Casimir bounds for spins 1/2 on a ring of 14 with second-neighbour bonds

All 14 sites have spin s = 1/2. H = Σ J Sᵢ·Sⱼ over 28 bonds:
J = 1 on 1–3, 1–13, 2–4, 2–14, 3–5, 4–6, 5–7, 6–8, 7–9, 8–10, 9–11, 10–12, 11–13, 12–14
J = −1 on 1–2, 1–14, 2–3, 3–4, 4–5, 5–6, 6–7, 7–8, 8–9, 9–10, 10–11, 11–12, 12–13, 13–14
Bound E₀, the lowest of its 16,384 energies, by splitting H into solvable pieces.

Bounds are rounded outwards (lower ones down, upper ones up). Gaps, the slack and its shares come from the printed numbers.

If H is a sum of pieces, E₀ is at least the sum of their lowest eigenvalues. S(A) sums the spins on the sites A, so S(A)² = Σ s(s+1) + 2Σ Sᵢ·Sⱼ. Two such spins of sizes a and b, coupled to c (written a ⊗ b → c), have S(A)·S(B) = [c(c+1) − a(a+1) − b(b+1)]/2. Images are under the 28 symmetries generated by (2 14)(3 13)(4 12)(5 11)(6 10)(7 9) and (1 2 3 4 5 6 7 8 9 10 11 12 13 14).

Minimizing each bond, E₀ ≥ −14×(1/2)×(1/2) − 14×(1/2)×(1/2 + 1) = −14. That would need S₁·S(3,13) = −2×0.75 = −1.5, below its minimum −1.

A star is a site with some of its neighbours. A linear program shares the couplings among stars:
  0.5 S₁·S(3,13) ≥ −0.5×(1/2)×(1 + 1) = −0.5 [14 images]
  −S₁·S₂ ≥ −(1/2)×(1/2) = −0.25 [14 images]
Pairs in several pieces get their full J: 2×0.5 = 1 on 1–3 (and pairs equivalent by symmetry). So E₀ ≥ −14×0.5 − 14×0.25 = −10.5. Triangles such as S(1,2,3)² gain nothing. Bicliques such as S(1,2)·S(3,14) gain nothing.

S(A)², S(B)² and S(A)·S(B) commute, so mixed pieces are solvable too, bonded or not:
  −0.5 S₁·S(2,14) + 0.125 S(2,14)² is least at 1/2 ⊗ 1 → 3/2: −0.5×0.5 + 0.125×2 = 0 [14 images]
  0.375 S₁·S(3,13) ≥ −0.375×(1/2)×(1 + 1) = −0.375 [14 images]
Pairs in several pieces get their full J: −2×0.5 = −1 on 1–2; 2×0.375 + 0.25 = 1 on 1–3 (and pairs equivalent by symmetry). Subtract the squares' s(s+1) terms, 3.5×0.75 = 2.625. So E₀ ≥ −14×0.375 − 2.625 = −7.875.

Any state's mean energy bounds E₀ from above. A collinear state with 2, 3, 6, 7, 10, 11 down frustrates 1–2, 1–13, 3–4, 5–6, 7–8, 9–10, 11–12, 12–14 and gives −20×0.25 + 8×0.25 = −3. In a coupled state Sᵢ acts as gᵢS(A) (projection theorem), with g = 1 at first. Joining A to B adds the energy K times the product S(A)·S(B), where K = Σ J gᵢgⱼ over the bonds between them:
  Align S(3,13) to 1: g = 1/2.
  Align S(4,14) to 1: g = 1/2.
  S₅ with S₇, 1/2 ⊗ 1/2 → 0: product (0 − 0.75 − 0.75)/2 = −0.75, K = 1, energy −0.75.
  S₁₀ with S₁₂, 1/2 ⊗ 1/2 → 0: product (0 − 0.75 − 0.75)/2 = −0.75, K = 1, energy −0.75.
  S₂ with S(4,14), 1/2 ⊗ 1 → 1/2: product (0.75 − 0.75 − 2)/2 = −1, K = 2×1×(1/2) = 1, energy −1; g scales by (0.75 − 1)/0.75 = −1/3 and 4/3.
  S₁ with S(3,13), 1/2 ⊗ 1 → 1/2: product (0.75 − 0.75 − 2)/2 = −1, K = 2×1×(1/2) = 1, energy −1; g scales by (0.75 − 1)/0.75 = −1/3 and 4/3.
  S(2,4,14) with S₈, 1/2 ⊗ 1/2 → 1: product (2 − 0.75 − 0.75)/2 = 0.25, K = 0, energy 0; g scales by 1/2 and 1/2.
  S(2,4,8,14) with S₆, 1 ⊗ 1/2 → 1/2: product (0.75 − 2 − 0.75)/2 = −1, K = 1×(1/3) + 1×(1/2) = 5/6, energy −5/6; g scales by (2 − 1)/0.75 = 4/3 and −1/3.
  S(1,3,13) with S₉, 1/2 ⊗ 1/2 → 1: product (2 − 0.75 − 0.75)/2 = 0.25, K = 0, energy 0; g scales by 1/2 and 1/2.
  S(1,3,9,13) with S₁₁, 1 ⊗ 1/2 → 1/2: product (0.75 − 2 − 0.75)/2 = −1, K = 1×(1/2) + 1×(1/3) = 5/6, energy −5/6; g scales by (2 − 1)/0.75 = 4/3 and −1/3.
  S(1,3,9,11,13) with S(2,4,6,8,14), 1/2 ⊗ 1/2 → 1: product (2 − 0.75 − 0.75)/2 = 0.25, K = −1×(−2/9)×(−2/9) − 2×1×(−2/9)×(4/9) − 2×1×(4/9)×(4/9) − 1×(2/3)×(2/3) = −56/81, energy −14/81.
So E₀ ≤ −2×0.75 − 2×1 − 2×5/6 − 14/81 = −865/162, with S = 1 carried by S(1,2,3,4,6,8,9,11,13,14).

method | certified E₀ | relative gap to −6.2339
28 bonds | ≥ −14.0000 | 125%
+ 154 stars | ≥ −10.5000 | 68%
+ 14 triangles | ≥ −10.5000 | 68%
+ 14 bicliques | ≥ −10.5000 | 68%
28 pieces as above | ≥ −7.8750 | 26%
SDP, ⟨O†O⟩ ≥ 0 for O linear in the spins (7 moments, <0.1 s) | ≥ −11.7967 | 89%
SDP, O quadratic (145 moments, 0.2 s) | ≥ −6.5914 | 5.7%
collinear | ≤ −3.0000 | 52%
coupled | ≤ −5.3395 | 14%
diagonalization (blocks ≤ 1001, 1 s) | −6.2340 to −6.2339 | 0

Uncertified ⟨Sᵢ·Sⱼ⟩, averaged over images, in the ground state (coupled state in brackets): 0.048 (0.012) on 1–2, −0.398 (−0.369) on 1–3. The last split's slack, −6.2339 + 7.875 = 1.6411, divides among its pieces by how far their means in that state (from unrounded correlations) exceed their minima:
piece | mean | minimum | share with images
0.375 S₁·S(3,13) | −0.2983 | −0.375 | 65%
−0.5 S₁·S(2,14) + 0.125 S(2,14)² | 0.0405 | 0 | 35%

Diagonalization finds S = 0 for the ground state, not the coupled state's 1. It puts other total spins, led by 1, above −6.1287, so at least 0.1052 higher.